3 particles with the inverse-cube repulsion 1/r³ in a periodic 2D cell

3 identical classical particles lie in a periodic cell of area 3, which is a 1 : 2 rectangle. They and their images interact by v(r) = 1/r³. Enclose e₀, the least value of the energy per particle e.

Bounds, including those on the frustration, are rounded outwards (lower ones down, upper ones up). Gaps come from the printed bounds.

The edges are 1.225, 2.449, and the wave exp(2πik·x) with indices (n₁ n₂) has k² = q/6, where q = 4n₁² + n₂². Take Ewald's split v = s + w with s = ∫ exp(−τr²) τ^(1/2) dτ/Γ(3/2) over τ > π, and let a hat denote the Fourier transform. Then e = b + ½ Σ s(r) + ½ Σ m ŵ(k). The first sum is over a particle's partners and images, averaged over particles, and the second over k ≠ 0, with m = |Σ exp(2πik·x)|²/9. The constant is b = [ŵ(0) − w(0)]/2 = 4.1888. Both sums are nonnegative, and a particle's own images give 0.0131, so e₀ ≥ 4.201.

A Bravais lattice fits if its reciprocal basis has integer indices with determinant ±3. The best found are:
basis | q | first three r (partners) | ½ Σ s | ½ Σ m ŵ | e, at most
(1 1) (1 −2) | 5, 8 | 0.913 (2), 1.155 (2), 1.225 (2) | 0.243 | 0.146 | 4.578
(1 0) (0 3) | 4, 9 | 0.816 (2), 1.225 (2), 1.472 (4) | 0.460 | 0.247 | 4.896
(0 1) (3 0) | 1, 36 | 0.408 (2), 0.816 (2), 1.225 (2) | 12.1 | 2.8 | 19.1
None of 303 numerical descents beats the first.

Following Delsarte and Yudin, move a function g(x) = Σ g_k cos(2πk·x)/3 from the first sum to the second. Both stay nonnegative if g lies below s summed over images and g_k ≥ −ŵ(k), and the bound rises by [g₀ − g(0)]/2. Linear programs find g, and Taylor bounds on boxes prove the inequality. Gaps are relative to the 0.389 between b and the upper bound. Unused waves have g_k = 0, so their ½ Σ m ŵ is dropped, which is listed for the best trial on the same scale. The relaxed (dual) optimum can give an unused wave an impossible m ≤ −0.002, and the first with k² < 5.5 is named.
q up to | waves | lower bound | gap | dropped | violated | seconds
1 | 2 | 4.367 | 54% | 38% | m(1 0) = −0.32 | 0.1
4 | 6 | 4.407 | 44% | 38% | m(1 3) = −0.050 | 0.1
5 | 10 | 4.504 | 19% | 6.9% | m(1 3) = −0.097 | 0.1
13 | 20 | 4.546 | 8.2% | under 0.1% | – | 0.08
20 | 36 | 4.546 | 8.2% | under 0.1% | – | 0.05
29 | 46 | no gain | – | under 0.1% | – | 0.05
So 4.546 ≤ e₀ ≤ 4.578.

Some waves of the best certificate, with m averaged over those related by symmetry (uncertified; 0 means zero within the solvers' tolerance):
indices | number | q | k | ŵ | ŵ + g_k | m, relaxed | m, trial
(0 1) | 2 | 1 | 0.408 | 2.51 | 2.72 | 0 | 0
(0 2) | 2 | 4 | 0.816 | 0.236 | 0 | 0.037 | 0
(1 0) | 2 | 4 | 0.816 | 0.236 | 0.0656 | 0 | 0
(1 1) | 4 | 5 | 0.913 | 0.119 | 0 | 0.42 | 0.50
(1 2) | 4 | 8 | 1.155 | 0.0174 | 0 | 0.66 | 0.50
(0 3) | 2 | 9 | 1.225 | 0.00938 | 0 | 0.88 | 1
(1 3) | 4 | 13 | 1.472 | 0.000852 | 0.0721 | 0 | 0
(0 4) | 2 | 16 | 1.633 | 0.000148 | 0 | 0.15 | 0
(2 0) | 2 | 16 | 1.633 | 0.000148 | 0 | 1 | 0
Over all waves, and from unrounded values, the trial's ½ Σ (ŵ + g_k) m is 1% of the gap, and its pairs' s − g is the rest.

The infinite triangular crystal has e = 4.4464. This cell provably frustrates it, by between 0.099 and 0.14 per particle.